Density-matrix bounds for the fulminate ion (CNO⁻) as the C–N bond stretches, (8e, 8o)

The model geometry is linear, with these bond lengths in Å: C–N 1.19; N–O 1.24. From there C–N is set to r = 1, 1.19, 1.4, 1.7, 2, 2.4 and 3 Å, the pieces moving rigidly. At each point H is the Coulomb Hamiltonian of 8 electrons in the 8 natural orbitals of a ¹A₁ CASSCF/cc-pVDZ solution, with 7 inner orbitals (5 a₁, 1 b₁, 1 b₂) kept full. This finite model is defined by its integrals in double precision, and its lower bounds say nothing about the continuum.

Orbitals at 1.19 Å (C2v labels; main atomic weights):
1 (a₁): σ(C–N); N 2s 47%, C 2p 37%
2 (a₁): σ(N–O); O 2p 47%, N 2p 40%
3 (b₁), 4 (b₂): π(C–N); N 2p 57%, C 2p 42%
5 (b₁), 6 (b₂): π*(C–N); C 2p 53%, N 2p 36%
7 (a₁): σ*(C–N, N–O); N 2s 39%, O 2p 30%
8 (a₁): σ*(C–N, N–O); N 2p 35%, C 2p 25%, C 2s 16%

E(r) is H's lowest singlet eigenvalue, in millihartree (mEh) from −167.086 hartree. The correlation energy will mean its depth below the restricted Hartree–Fock solution of H that is reached from Φ, the closed-shell determinant of these orbitals with most weight in that state. How do the lower bounds hold up along this path, and do MP2 or coupled cluster fall below them?

Energy bounds are rounded outwards (lower ones down, upper ones up), and MP2, CCSD and CCSD(T) energies towards E. The bounds' gaps, and the percentages that follow, come from the printed numbers.

⟨H⟩ is linear in the one- and two-electron density matrices (the moments), so its minimum under conditions that every state obeys is a lower bound, here certified in interval arithmetic. The minimizing moments are called the optimum. With annihilators a, occupations n = a†a and their total N, ⟨B†B⟩ ≥ 0 for any linear combination B of monomials aa (D), a†a† (Q) or a†a (G). For aaa (T1) or a†aa (T2), the three-electron terms cancel in ⟨B†B + BB†⟩ ≥ 0. The moments are spin-invariant, and obey the sum rules ⟨X(N − 8)⟩ = ⟨XS_z⟩ = 0 for X = 1 or a†a.

Full CI gives the trial state Ψ (¹A₁), which is numerically exact, so the gaps below are the lower bounds' own slack.
r | natural occupations | weight of Φ | correlation energy | E ≤
1 Å | 1.99 1.98 1.97 1.97 0.03 0.03 0.02 0.01 | 0.95 | 119 | −38.980
1.19 Å | 1.98 1.98 1.95 1.95 0.05 0.05 0.02 0.02 | 0.93 | 145 | −145.088
1.4 Å | 1.98 1.97 1.91 1.91 0.09 0.09 0.04 0.02 | 0.89 | 178 | −95.859
1.7 Å | 1.98 1.95 1.79 1.79 0.21 0.21 0.05 0.02 | 0.78 | 224 | 12.64
2 Å | 1.98 1.95 1.59 1.59 0.42 0.42 0.05 0.02 | 0.61 | 212 | 81.49
2.4 Å | 1.98 1.97 1.31 1.31 0.69 0.69 0.03 0.02 | 0.39 | 197 | 123.99
3 Å | 1.99 1.98 1.11 1.11 0.89 0.89 0.02 0.01 | 0.25 | 389 | 146.17

Lower bounds, with each gap as a share of the correlation energy:
r | DQ | DQG | DQG+T1 | DQG+T1+T2
1 Å | −662 (524%) | −50.24 (9.5%) | −42.23 (2.7%) | −39.365 (0.32%)
1.19 Å | −935 (545%) | −160.15 (10%) | −150.18 (3.5%) | −145.858 (0.53%)
1.4 Å | −1096 (562%) | −115.78 (11%) | −104.05 (4.6%) | −97.452 (0.89%)
1.7 Å | −1382 (623%) | −13.7 (12%) | −0.18 (5.7%) | 8.98 (1.6%)
2 Å | −1461 (728%) | 54.8 (13%) | 67.86 (6.4%) | 76.63 (2.3%)
2.4 Å | −1192 (668%) | 100.6 (12%) | 112.03 (6.1%) | 118.33 (2.9%)
3 Å | −899 (269%) | 123.5 (5.8%) | 131.43 (3.8%) | 135.06 (2.9%)
mean seconds | 0.1 | 0.1 | 0.3 | 2.0

Next is the DQG optimum, uncertified. An eigenvalue is the least value of a condition's mean square over B with coefficients of norm 1 (– if above −10⁻⁵).
r | DQG gap | largest difference from Ψ's occupations | T1 eigenvalue | T2 eigenvalue | gap closed by T1
1 Å | 11.26 | 0.0045 | −0.0044 | −0.0060 | 71%
1.19 Å | 15.062 | 0.0078 | −0.0064 | −0.0089 | 66%
1.4 Å | 19.921 | 0.013 | −0.0093 | −0.012 | 59%
1.7 Å | 26.34 | 0.010 | −0.015 | −0.022 | 51%
2 Å | 26.69 | 0.017 | −0.019 | −0.027 | 49%
2.4 Å | 23.39 | 0.056 | −0.020 | −0.044 | 49%
3 Å | 22.67 | 0.058 | −0.043 | −0.087 | 35%

At 1.19 Å, Ψ has the leading weights |22220000⟩ 0.930, |22111100⟩ 0.016, |22022000⟩ 0.012 (digits are occupations of that point's natural orbitals, in order). The DQG optimum violates T1, for example on orbitals 1 [σ(C–N)], 2 [σ(N–O)], 3 [π(C–N)], 5 [π*(C–N)] and 7 [σ*(C–N, N–O)]. Take B₁ = a₅↑a₂↓a₁↑ and B₂ = a₇↑a₃↑a₂↓ (braces are anticommutators).
rounded mean of | Ψ | DQG
{B₁†, B₁} = n₁↑n₂↓n₅↑ + (1−n₁↑)(1−n₂↓)(1−n₅↑) = 1 − n₁↑ − n₂↓ − n₅↑ + n₁↑n₂↓ + n₁↑n₅↑ + n₂↓n₅↑ | 0.0247 | 0.0261
{B₂†, B₂} = n₂↓n₃↑n₇↑ + (1−n₂↓)(1−n₃↑)(1−n₇↑) | 0.0059 | 0.0027
{B₁†, B₂} = −[n₂↓ + (1−n₂↓)]a†₁↑a†₅↑a₇↑a₃↑ = −a†₁↑a†₅↑a₇↑a₃↑ | 0.0096 | 0.0109
In the last column the cross term's size exceeds the Cauchy–Schwarz limit √(0.0261×0.0027) = 0.0084. For B = B₁ − 2B₂, ⟨B†B + BB†⟩ = 0.0261 + 4×0.0027 − 4×0.0109 = −0.0067, against 0.0099 in Ψ. Alone, this 2×2 block gives E ≥ −160.10, closing 0.3% of the gap.

That optimum also violates T2, for example on orbitals 2 [σ(N–O)], 3 [π(C–N)], 5 [π*(C–N)] and 8 [σ*(C–N, N–O)]. Take B₁ = a†₈↓a₅↓a₂↑ and B₂ = a†₂↓a₃↓a₂↑.
rounded mean of | Ψ | DQG
{B₁†, B₁} = n₂↑n₅↓(1−n₈↓) + (1−n₂↑)(1−n₅↓)n₈↓ = n₈↓ + n₂↑n₅↓ − n₂↑n₈↓ − n₅↓n₈↓ | 0.0272 | 0.0299
{B₂†, B₂} = n₂↑(1−n₂↓)n₃↓ + (1−n₂↑)n₂↓(1−n₃↓) | 0.0041 | 0.0019
{B₁†, B₂} = [n₂↑ + (1−n₂↑)]a†₂↓a†₅↓a₈↓a₃↓ = a†₂↓a†₅↓a₈↓a₃↓ | 0.0080 | 0.0102
In the last column the cross term's size exceeds the Cauchy–Schwarz limit √(0.0299×0.0019) = 0.0075. For B = B₁ − 3B₂, ⟨B†B + BB†⟩ = 0.0299 + 9×0.0019 − 6×0.0102 = −0.0142, against 0.0161 in Ψ. Alone, this 2×2 block gives E ≥ −160.10, closing 0.3% of the gap.

At 2 Å, where the DQG gap is largest in mEh, Ψ has the leading weights |22220000⟩ 0.607, |22022000⟩ 0.105, |22200200⟩ 0.105. The DQG optimum violates T2, for example on orbitals 2 [σ(C–N)], 5, 6 [π*(C–N, N–O)] and 7 [σ*(C–N)]. Take B₁ = a†₆↓a₇↑a₆↑, B₂ = a†₅↓a₇↑a₅↑ and B₃ = a†₂↓a₇↑a₂↑.
rounded mean of | Ψ | DQG
{B₁†, B₁} = n₆↑(1−n₆↓)n₇↑ + (1−n₆↑)n₆↓(1−n₇↑) = n₆↓ − n₆↑n₆↓ + n₆↑n₇↑ − n₆↓n₇↑ | 0.049 | 0.054
{B₂†, B₂} = n₅↑(1−n₅↓)n₇↑ + (1−n₅↑)n₅↓(1−n₇↑) | 0.049 | 0.054
{B₃†, B₃} = n₂↑(1−n₂↓)n₇↑ + (1−n₂↑)n₂↓(1−n₇↑) | 0.012 | 0.004
{B₁†, B₂} = [n₇↑ + (1−n₇↑)]a†₅↓a†₆↑a₆↓a₅↑ = a†₅↓a†₆↑a₆↓a₅↑ | −0.046 | −0.053
{B₁†, B₃} = [n₇↑ + (1−n₇↑)]a†₂↓a†₆↑a₆↓a₂↑ = a†₂↓a†₆↑a₆↓a₂↑ | 0.002 | 0.007
{B₂†, B₃} = [n₇↑ + (1−n₇↑)]a†₂↓a†₅↑a₅↓a₂↑ = a†₂↓a†₅↑a₅↓a₂↑ | 0.002 | 0.007
For B = B₁ + B₂ − B₃, the last column gives ⟨B†B + BB†⟩ = 0.054 + 0.054 + 0.004 − 2×0.053 − 2×0.007 − 2×0.007 = −0.022, against 0.010 in Ψ. Alone, this 3×3 block gives E ≥ 55.8, closing 3.7% of the gap.

That optimum also violates T1, for example on orbitals 3, 4 [π(C–N)] and 5, 6 [π*(C–N, N–O)]. Take B₁ = a₆↓a₄↑a₃↑ and B₂ = a₅↑a₃↓a₃↑.
rounded mean of | Ψ | DQG
{B₁†, B₁} = n₃↑n₄↑n₆↓ + (1−n₃↑)(1−n₄↑)(1−n₆↓) = 1 − n₃↑ − n₄↑ − n₆↓ + n₃↑n₄↑ + n₃↑n₆↓ + n₄↑n₆↓ | 0.008 | 0.009
{B₂†, B₂} = n₃↑n₃↓n₅↑ + (1−n₃↑)(1−n₃↓)(1−n₅↑) | 0.002 | 0.000
{B₁†, B₂} = [n₃↑ + (1−n₃↑)]a†₄↑a†₆↓a₅↑a₃↓ = a†₄↑a†₆↓a₅↑a₃↓ | 0.001 | −0.009
In the last column B₂ has a mean square of about zero, which by Cauchy–Schwarz leaves no room for such a cross term. For B = B₁ + B₂, ⟨B†B + BB†⟩ = 0.009 + 0.000 − 2×0.009 = −0.009, against 0.012 in Ψ. Alone, this 2×2 block gains next to nothing.

At 3 Å, Ψ has the leading weights |22220000⟩ 0.249, |22111100⟩ 0.234, |22022000⟩ 0.181. The DQG optimum violates T1, for example on orbitals 3, 4 [π(C–N)] and 5, 6 [π*(C–N, N–O)]. Take B₁ = a₄↓a₄↑a₃↑, B₂ = a₆↓a₅↑a₄↑ and B₃ = a₆↑a₅↑a₄↓.
rounded mean of | Ψ | DQG
{B₁†, B₁} = n₃↑n₄↑n₄↓ + (1−n₃↑)(1−n₄↑)(1−n₄↓) = 1 − n₃↑ − n₄↑ − n₄↓ + n₃↑n₄↑ + n₃↑n₄↓ + n₄↑n₄↓ | 0.393 | 0.348
{B₂†, B₂} = n₄↑n₅↑n₆↓ + (1−n₄↑)(1−n₅↑)(1−n₆↓) | 0.042 | 0.098
{B₃†, B₃} = n₄↓n₅↑n₆↑ + (1−n₄↓)(1−n₅↑)(1−n₆↑) | 0.038 | 0.011
{B₁†, B₂} = −[n₄↑ + (1−n₄↑)]a†₃↑a†₄↓a₆↓a₅↑ = −a†₃↑a†₄↓a₆↓a₅↑ | 0.127 | 0.193
{B₁†, B₃} = [n₄↓ + (1−n₄↓)]a†₃↑a†₄↑a₆↑a₅↑ = a†₃↑a†₄↑a₆↑a₅↑ | 0.119 | −0.049
{B₂†, B₃} = [n₅↑ + (1−n₅↑)]a†₄↑a†₆↓a₆↑a₄↓ = a†₄↑a†₆↓a₆↑a₄↓ | 0.040 | 0.008
For B = B₁ − 2B₂ + 2B₃, the last column gives ⟨B†B + BB†⟩ = 0.348 + 4×0.098 + 4×0.011 − 4×0.193 − 4×0.049 − 8×0.008 = −0.248, against 0.361 in Ψ. Alone, this 3×3 block gains next to nothing.

MP2, CCSD (iterated from the CISD amplitudes) and CCSD(T) are floating-point values for the same H, on the restricted Hartree–Fock solution that Φ relaxes to. A value below a lower bound is marked with the first rung that shows it. A – means that the method was not run, the reference being too poor, or did not converge. A ? means that the printed bounds do not decide. Unmarked values lie above E.
r | HOMO–LUMO gap (hartree) | MP2 | CCSD | CCSD(T)
1 Å | 1.13 | −29.0 | −38.27 | −38.42
1.19 Å | 0.87 | −137.9 | −143.55 | −143.80
1.4 Å | 0.65 | −96.71 ? | −92.3 | −92.9
1.7 Å | 0.45 | 66.3 | 20.4 | 10.1 ?
2 Å | 0.39 | 231.4 | 85.6 | 23.8 < DQG
2.4 Å | 0.32 | 282.1 | – | –
3 Å | 0.18 | −28.2 < DQG | 122.4 < DQG | 69.6 < DQG
CCSD(T) is below this H's exact energy at 2 Å and 3 Å, at 3 Å by at least 135.06 − 69.6 = 65.46 mEh (17% of the correlation energy). MP2 is below this H's exact energy at 3 Å, by at least 135.06 − (−28.2) = 163.26 mEh (42% of the correlation energy). CCSD is below this H's exact energy at 3 Å, by at least 135.06 − 122.4 = 12.66 mEh (3.3% of the correlation energy).

One point's lower bound and another's upper bound enclose E(3 Å) − E(1.19 Å), which the trial energies put at 291.258.
conditions | at least | at most | width over that
DQG | 123.5 − (−145.088) = 268.588 | 146.17 − (−160.15) = 306.32 | 13%
DQG+T1 | 131.43 − (−145.088) = 276.518 | 146.17 − (−150.18) = 296.35 | 6.8%
DQG+T1+T2 | 135.06 − (−145.088) = 280.148 | 146.17 − (−145.858) = 292.028 | 4.1%
DQG proves that 1.19 Å is the lowest of these points in this orbital space, whereas DQ cannot rule out 1 Å, 1.4 Å, 1.7 Å, 2 Å, 2.4 Å or 3 Å.